Testing twelve moments of four fermion modes

The c are fermion operators, and n = c†c. Does any state have these means?
  (a) ⟨n₁⟩ = 0.76, ⟨n₂⟩ = 0.24, ⟨n₁n₂⟩ = 0.04, ⟨n₁n₄⟩ = 0.36, ⟨n₂n₃⟩ = 0.16, ⟨n₂n₄⟩ = 0.04, ⟨n₃n₄⟩ = 0.04, ⟨n₁c†₂c₃⟩ = 0.12, ⟨n₂c†₁c₃⟩ = 0.08, ⟨n₃c†₂c₄⟩ = 0.08, ⟨n₄c†₁c₃⟩ = 0.12, ⟨c†₁c†₄c₃c₂⟩ = −0.24
  (b) ⟨n₁⟩ = 0.52, ⟨n₂⟩ = 0.48, ⟨n₁n₂⟩ = 0.16, ⟨n₁n₄⟩ = 0.4, ⟨n₂n₃⟩ = 0.06, ⟨n₂n₄⟩ = 0.16, ⟨n₃n₄⟩ = 0.06, ⟨n₁c†₂c₃⟩ = 0.14, ⟨n₂c†₁c₃⟩ = 0.04, ⟨n₃c†₂c₄⟩ = −0.34, ⟨n₄c†₁c₃⟩ = −0.3, ⟨c†₁c†₄c₃c₂⟩ = −0.1
  (c) ⟨n₁⟩ = 0.1, ⟨n₂⟩ = 0.5, ⟨n₁n₂⟩ = 0.05, ⟨n₁n₄⟩ = 0, ⟨n₂n₃⟩ = 0.45, ⟨n₂n₄⟩ = 0, ⟨n₃n₄⟩ = 0.45, ⟨n₁c†₂c₃⟩ = 0.05, ⟨n₂c†₁c₃⟩ = −0.15, ⟨n₃c†₂c₄⟩ = −0.45, ⟨n₄c†₁c₃⟩ = 0, ⟨c†₁c†₄c₃c₂⟩ = 0
  (d) ⟨n₁⟩ = 1, ⟨n₂⟩ = 0.16, ⟨n₁n₂⟩ = 0.16, ⟨n₁n₄⟩ = 0.64, ⟨n₂n₃⟩ = 0.04, ⟨n₂n₄⟩ = 0.06, ⟨n₃n₄⟩ = 0.2, ⟨n₁c†₂c₃⟩ = 0.2, ⟨n₂c†₁c₃⟩ = −0.18, ⟨n₃c†₂c₄⟩ = 0, ⟨n₄c†₁c₃⟩ = 0, ⟨c†₁c†₄c₃c₂⟩ = 0.26

(a) For A = x₁·n₁c₂ + x₂·c†₂c₄c₁ + x₃·n₂c₃ + x₄·c†₂c₄c₃ with real x, every state has ⟨A†A + AA†⟩ = xᵀMx ≥ 0 (the T2 condition). Here Mᵢⱼ is the real part of ⟨Oᵢ†Oⱼ + OⱼOᵢ†⟩, for the operators O in A. The given means are real, so the adjoint of each operator has the same mean:
  M₁₁ = ⟨n₁⟩; M₁₂ = 0; M₁₃ = −⟨n₁c†₂c₃⟩; M₁₄ = 0
  M₂₂ = ⟨n₂⟩ − ⟨n₁n₂⟩ + ⟨n₁n₄⟩ − ⟨n₂n₄⟩; M₂₃ = −⟨c†₁c†₄c₃c₂⟩; M₂₄ = −⟨n₂c†₁c₃⟩ + ⟨n₄c†₁c₃⟩
  M₃₃ = ⟨n₂⟩; M₃₄ = ⟨n₃c†₂c₄⟩
  M₄₄ = ⟨n₂⟩ − ⟨n₂n₃⟩ − ⟨n₂n₄⟩ + ⟨n₃n₄⟩
With the given numbers, M = [[0.76, 0, −0.12, 0], [0, 0.52, 0.24, 0.04], [−0.12, 0.24, 0.24, 0.08], [0, 0.04, 0.08, 0.08]]. No principal 2 × 2 minor is negative. Completing squares,
  25xᵀMx = (1/19)(19x₁ − 3x₃)² + (1/2)(x₂ + 2x₃ + 2x₄)² + (1/2)(5x₂ + 2x₃)² + (29/19)x₃².

No square has a negative coefficient, which proves nothing by itself. But the means are those of |1100⟩ + 3|1010⟩ + 3|1001⟩ − 2|0110⟩ − |0101⟩ + |0011⟩ (created in the order of the modes), of squared norm 25.

(b) With the given numbers, M = [[0.52, 0, −0.14, 0], [0, 0.56, 0.1, −0.34], [−0.14, 0.1, 0.48, −0.34], [0, −0.34, −0.34, 0.32]]. Completing squares,
  50xᵀMx = (1/26)(26x₁ − 7x₃)² + (1/16)(−17x₂ − 17x₃ + 16x₄)² + (1/2544)(159x₂ − 209x₃)² − (54227/4134)x₃².

The squared forms are independent, so a negative coefficient makes xᵀMx negative for some x, and no state has these means. For example, A = n₂c₃ + c†₂c₄c₁ + 2c†₂c₄c₃ demands 6⟨n₂⟩ − ⟨n₁n₂⟩ + ⟨n₁n₄⟩ − 4⟨n₂n₃⟩ − 5⟨n₂n₄⟩ + 4⟨n₃n₄⟩ − 4⟨n₂c†₁c₃⟩ + 4⟨n₃c†₂c₄⟩ + 4⟨n₄c†₁c₃⟩ − 2⟨c†₁c†₄c₃c₂⟩ ≥ 0, but 6·0.48 − 0.16 + 0.4 − 4·0.06 − 5·0.16 + 4·0.06 − 4·0.04 + 4·(−0.34) + 4·(−0.3) − 2·(−0.1) = −0.2.

(c) With the given numbers, M = [[0.1, 0, −0.05, 0], [0, 0.45, 0, 0.15], [−0.05, 0, 0.5, −0.45], [0, 0.15, −0.45, 0.5]]. Completing squares,
  20xᵀMx = (1/2)(2x₁ − x₃)² + (3x₂ + x₄)² + 9(−x₃ + x₄)² + (1/2)x₃².

The means pass, and are those of |1100⟩ + |1010⟩ + 3|0110⟩ + 3|0011⟩, of squared norm 20.

(d) With the given numbers, M = [[1, 0, −0.2, 0], [0, 0.58, −0.26, 0.18], [−0.2, −0.26, 0.16, 0], [0, 0.18, 0, 0.26]]. Completing squares,
  50xᵀMx = 2(5x₁ − x₃)² + (1/6)(−13x₂ + 6x₃)² + (1/30)(5x₂ + 54x₄)² − (421/5)x₄².

No state has these means: A = n₁c₂ + 3n₂c₃ + 2c†₂c₄c₁ − c†₂c₄c₃ demands ⟨n₁⟩ + 14⟨n₂⟩ − 4⟨n₁n₂⟩ + 4⟨n₁n₄⟩ − ⟨n₂n₃⟩ − 5⟨n₂n₄⟩ + ⟨n₃n₄⟩ − 6⟨n₁c†₂c₃⟩ + 4⟨n₂c†₁c₃⟩ − 6⟨n₃c†₂c₄⟩ − 4⟨n₄c†₁c₃⟩ − 12⟨c†₁c†₄c₃c₂⟩ ≥ 0, but 1 + 14·0.16 − 4·0.16 + 4·0.64 − 0.04 − 5·0.06 + 0.2 − 6·0.2 + 4·(−0.18) − 12·0.26 = −0.02.